A donor in a parabolic dot and a magnetic field

The confinement has ω_x = 0.5, ω_y = 0.5 and ω_z = 0.5, and B = 1 lies along z. In effective atomic units and without spin, H = ½(p + A)² + 0.125x² + 0.125y² + 0.125z² − 1/r, with A = (−½y, ½x, 0). Enclose E, the lowest level with L_z = m = −3 and odd parity under z → −z, in the 3D continuum.

Bounds, including intermediate ones, are rounded outwards (lower ones down, upper ones up). Gaps and percentages come from the printed numbers.

In this sector H = H₀ − 1/r with H₀ = ½p² + 0.25ρ² + 0.125z² − 1.5, where ρ² = x² + y². Its transverse frequency is 0.7071. Its spectrum in the sector starts at E₀ = 4·0.7071 + 1.5·0.5 − 1.5 ≈ 2.078.

Dropping the harmonic terms leaves the Coulomb level n = 5, so E ≥ −1/50 − 1.5. By the diamagnetic inequality in the half-space z > 0, 0.16(p + A)² − 1/r ≥ −0.125/0.32. The rest of H is at least 1.7361, so E ≥ 1.3454. The tangent 0.25ρ² ≥ 2.1068 − 4.43875/ρ² turns |m| = 3 into 0.35 and n into 2.35, so dropping the well in z, E ≥ 0.5162. Giving 0.05p² to the attraction puts its level n = 5 at −0.02/0.1. Then H₀ − 0.05p² starts at 3.5784·√0.9 − 1.5 ≥ 1.8947. Together, E ≥ 1.6947. From above, the trial function r⁴ e^(−λr) with nℓ = 5g has ⟨H⟩ = 0.5λ² − 0.2λ − 1.5 + 7.125/λ², and λ = 2 gives E ≤ 1.8813.

To prove E ≥ ε, show that H − ε has no negative eigenvalue. For a share t of the kinetic energy, write H − ε = [t(p² + λ²)/2 − 1/r] + W. The bracket is diagonal in the Sturmians, which are Coulomb functions with the common exponent λ and ⟨1/r⟩ = 1. Its entries are tλn − 1, with n = radial nodes + ℓ + 1, so only the first few are negative. If W ≥ 0, then W ≥ WP(PWP)⁻¹PW for any projector P (Aronszajn), and with P on a few Sturmians that leaves a finite matrix. For one function φ, with w = ⟨s, Wφ⟩ on each Sturmian s, the determinant changes sign, so that one negative eigenvalue is lifted, if ⟨φ, Wφ⟩ + Σw²/(tλn − 1) < 0. Sturmians left out of a table have w = 0.

Take t = 0.08802, λ = 2.2 and ε = 1.704. Then H₀ − 0.04401p² starts at 3.57843·√0.91198 − 1.5 ≥ 1.9173. That is at least ε + tλ²/2 = 1.9170084, so W ≥ 0. For the single Sturmian φ with nℓ = 5g,
  Wφ = [10.03178/r − 5.624 + 0.25ρ² + 0.125z²]φ.
The table has each operator's element between s and φ at λ = 1. By scaling, w is their sum with the weights −5.624/2.2 ≈ −2.556364, 0.25/2.2³ ≈ 0.02347859 and 0.125/2.2³ ≈ 0.01173929, plus 10.03178 for s = φ.
s (nℓ) | overlap | ρ² | z² | w | tλn − 1 | w²/(tλn − 1)
5g | 5 | 120 | 45 | 0.59566 | −0.03178 | −11.165
6g | −√10/2 | −36√10 | −27√10/2 | 0.86796 | 0.161864 | 4.6542
7g | 0 | 72√55/11 | 27√55/11 | 1.3534 | 0.355508 | 5.1523
7i | 0 | −42√110/11 | 42√110/11 | −0.47011 | 0.355508 | 0.62166
8g | 0 | −12√55/11 | −9√55/22 | −0.22557 | 0.549152 | 0.092655
8i | 0 | 6√385/11 | −6√385/11 | 0.12564 | 0.549152 | 0.028745
The last column and ⟨φ, Wφ⟩ = 0.59566 add up to −0.020 < 0. That lifts the bracket's only negative entry, so E ≥ 1.704.

Now P takes all Sturmians with n ≤ N. The upper bound is Rayleigh–Ritz's in the same shells, with its own λ, and both are checked in interval arithmetic.
N | functions | λ | t | lower | upper | gap/binding | seconds, given λ
5 | 1 | 2.2 | 0.0881 | 1.703 | 1.89 | 0.50 | 0.01
6 | 2 | 2.7 | 0.0683 | 1.7051 | 1.778 | 0.20 | 0.01
7 | 4 | 2.3 | 0.08321 | 1.7062 | 1.729 | 0.061 | 0.01
9 | 9 | 2.3 | 0.08314 | 1.70653 | 1.7089 | 0.0064 | 0.01
11 | 16 | 3 | 0.05887 | 1.706583 | 1.70679 | 5.6e-4 | 0.02
14 | 30 | 4 | 0.03791 | 1.706587 | 1.7066247 | 1.0e-4 | 0.02
18 | 56 | 4 | 0.03791 | 1.70662039 | 1.70662068 | 7.8e-7 | 0.03
λ and t are only roughly tuned in each row, so a row can do worse than an earlier bound. With E₀ ≈ 2.078427125, the binding energy obeys 0.37180644 ≤ E₀ − E ≤ 0.37180674, and relative gaps use its lower end. The earlier lower bounds fall short of the best upper one by 868% (free atom), 97.2% (diamagnetic inequality), 320% (tangent), 3.2% (shared kinetic energy) and 0.70% (one-function projection).

Keeping only the lowest angular momenta, at N = 14 and the same λ, with t searched afresh:
max ℓ | its weight in ψ at N = 18 (uncertified) | lower | upper
4 | 0.97419 | 1.7046 | 1.738
6 | 0.02535 | 1.70656 | 1.7077
8 | 4.5e-4 | 1.706570 | 1.706648
10 | 6.6e-6 | 1.706586 | 1.7066250

The best Ritz function's moments (uncertified), with the first trial's in brackets, are ⟨1/r⟩ ≈ 0.378 (0.400), ⟨ρ²⟩ ≈ 5.41 (6.00) and ⟨z²⟩ ≈ 2.77 (2.25).

Varying a factor on the confining frequencies:
factor | E₀ | binding at least | at most
0.3 | 0.8131 | 0.27306 | 0.27307
0.7 | 1.466 | 0.33433 | 0.33436
1 | 2.078 | 0.37180 | 0.37181
1.4 | 2.991 | 0.41833 | 0.41836

The sector's lowest level of H + gρ² is concave in g, and its slope is the mean ⟨ρ²⟩. So the chords between lower bounds at ±g and E ≤ 1.70662068 enclose that mean.
g | lower at g | lower at −g | mean ≥ | ≤
0.07 | 2.06264064 | 1.29846030 | 5.08 | 5.84
0.007 | 1.74421825 | 1.66851346 | 5.371 | 5.444
0.0008 | 1.71094266 | 1.70229145 | 5.4024 | 5.4116
The magnetic moment is −dE/dB = 1.5 − 0.25⟨ρ²⟩, so it lies between 0.1471 and 0.1494.